Charge transfer with four strictly correlated electrons on 7 sites of a simple cubic lattice

A finite lattice model has four electrons, at most one per site. The sites are A (0,0,0), B (1,0,0), C (1,0,1), D (6,0,0), E (5,0,1), F (6,0,1), G (6,0,2). The screened pair energy 120 exp(−r/3)/r is rounded to w = 86, 53, 31, 8, 7, 5, 4, 4, 3, 3, 2 at squared distances r² = 1, 2, 4, 16, 17, 25, 26, 29, 36, 37, 40. For 0 ≤ x ≤ 0.6 the mean occupations are ρ = A 0.1 + x, B 0.6, C 0.6, D 0.7 − x, E 1 − x, F 0.6, G 0.4 + x. A plan is a mixture of configurations (lists of occupied sites) with these means, and V(x) is the least mean repulsion of any plan.

The pair energies are
   B  C D  E  F  G
A 86 53 3  4  3  2
B    86 5  7  4  4
C       4  8  5  4
D         53 86 31
E            86 53
F               86

Lower bounds. For a potential u on the sites, let c be the least of repulsion minus summed u over the 35 configurations. Averaging over a plan gives V(x) ≥ c + Σ u_i ρ_i(x), a line of slope u_A + u_G − u_D − u_E. Each u below is optimal at the stated x, and a configuration that attains c is in brackets.
1. At x = 0, u = (0, 37, 37, 82, 88, 151, 63) has c = 159 − 276 = −117 (ACEF) and Σuρ = 305.6 − 107x, so V ≥ 188.6 − 107x.
2. At x = 0.6, u = (3, 39, 7, 0, 27, 56, 22) has c = 190 − 125 = 65 (ABEF) and Σuρ = 97.3 − 2x, so V ≥ 162.3 − 2x.
3. Lines 1 and 2 cross at x ≈ 0.25, where u = (0, 36, 36, 63, 68, 131, 62) has c = 154 − 230 = −76 (ACDF) and Σuρ = 258.7 − 69x, so V ≥ 182.7 − 69x.
4. Lines 1 and 3 cross at x ≈ 0.16, where u = (0, 37, 37, 64, 70, 133, 63) has c = 159 − 240 = −81 (ACEF) and Σuρ = 264.2 − 71x, so V ≥ 183.2 − 71x.
5. Lines 2 and 3 cross at x ≈ 0.30, where u = (2, 38, 7, 0, 27, 56, 21) has c = 190 − 123 = 67 (ABEF) and Σuρ = 96.2 − 4x, so V ≥ 163.2 − 4x.

Upper bounds. At both ends, and wherever the highest line changes, a plan attains it:
x = 0: 0.3 BDEF + 0.3 CDEG + 0.2 BCEF + 0.1 ACEF + 0.1 BDEG costs 0.3·241 + 0.3·153 + 0.2·196 + 0.1·159 + 0.1·153 = 188.6.
Lines 1 and 4, x = 5.4/36 = 0.15: 0.4 BDEG + 0.25 ACEF + 0.2 BCEF + 0.15 CDFG costs 0.4·153 + 0.25·159 + 0.2·196 + 0.15·216 = 172.55.
Lines 4 and 3, x = 0.5/2 = 0.25: 0.4 BDEG + 0.35 ACEF + 0.2 BCFG + 0.05 CDFG costs 0.4·153 + 0.35·159 + 0.2·189 + 0.05·216 = 165.45.
Lines 3 and 5, x = 19.5/65 = 0.3: 0.4 BDEG + 0.3 ACEF + 0.2 BCFG + 0.1 ACFG costs 0.4·153 + 0.3·159 + 0.2·189 + 0.1·153 = 162.
Lines 5 and 2, x = 0.9/2 = 0.45: 0.25 ACFG + 0.25 BDEG + 0.2 BCFG + 0.15 ABEF + 0.15 ACEG costs 0.25·153 + 0.25·153 + 0.2·189 + 0.15·190 + 0.15·124 = 161.4.
x = 0.6: 0.3 ABFG + 0.3 ACEG + 0.2 BCFG + 0.1 ACFG + 0.1 BDEG costs 0.3·185 + 0.3·124 + 0.2·189 + 0.1·153 + 0.1·153 = 161.1.
Mixing neighbouring plans attains it in between, so V is exact throughout. Its greatest sag below its end-to-end chord is 12.85, and relative to that the largest gap was 28% with 2 lines and 2.3% with 3 or 4.

At a kink two potentials are optimal, so their difference stops a combination of counts n from fluctuating:
x | slope | in every optimal plan
0.15 | −107 → −71 | n(DEF) = 2
0.25 | −71 → −69 | n(A) − n(EF) = −1
0.3 | −69 → −4 | 43n(AB) + 12n(C) − 22n(D) − 34n(F) = 21, and also n(AB) = 1
0.45 | −4 → −2 | n(ABG) = 2
For any bias b between −69 and −4, V(x) − bx is least at x = 0.3.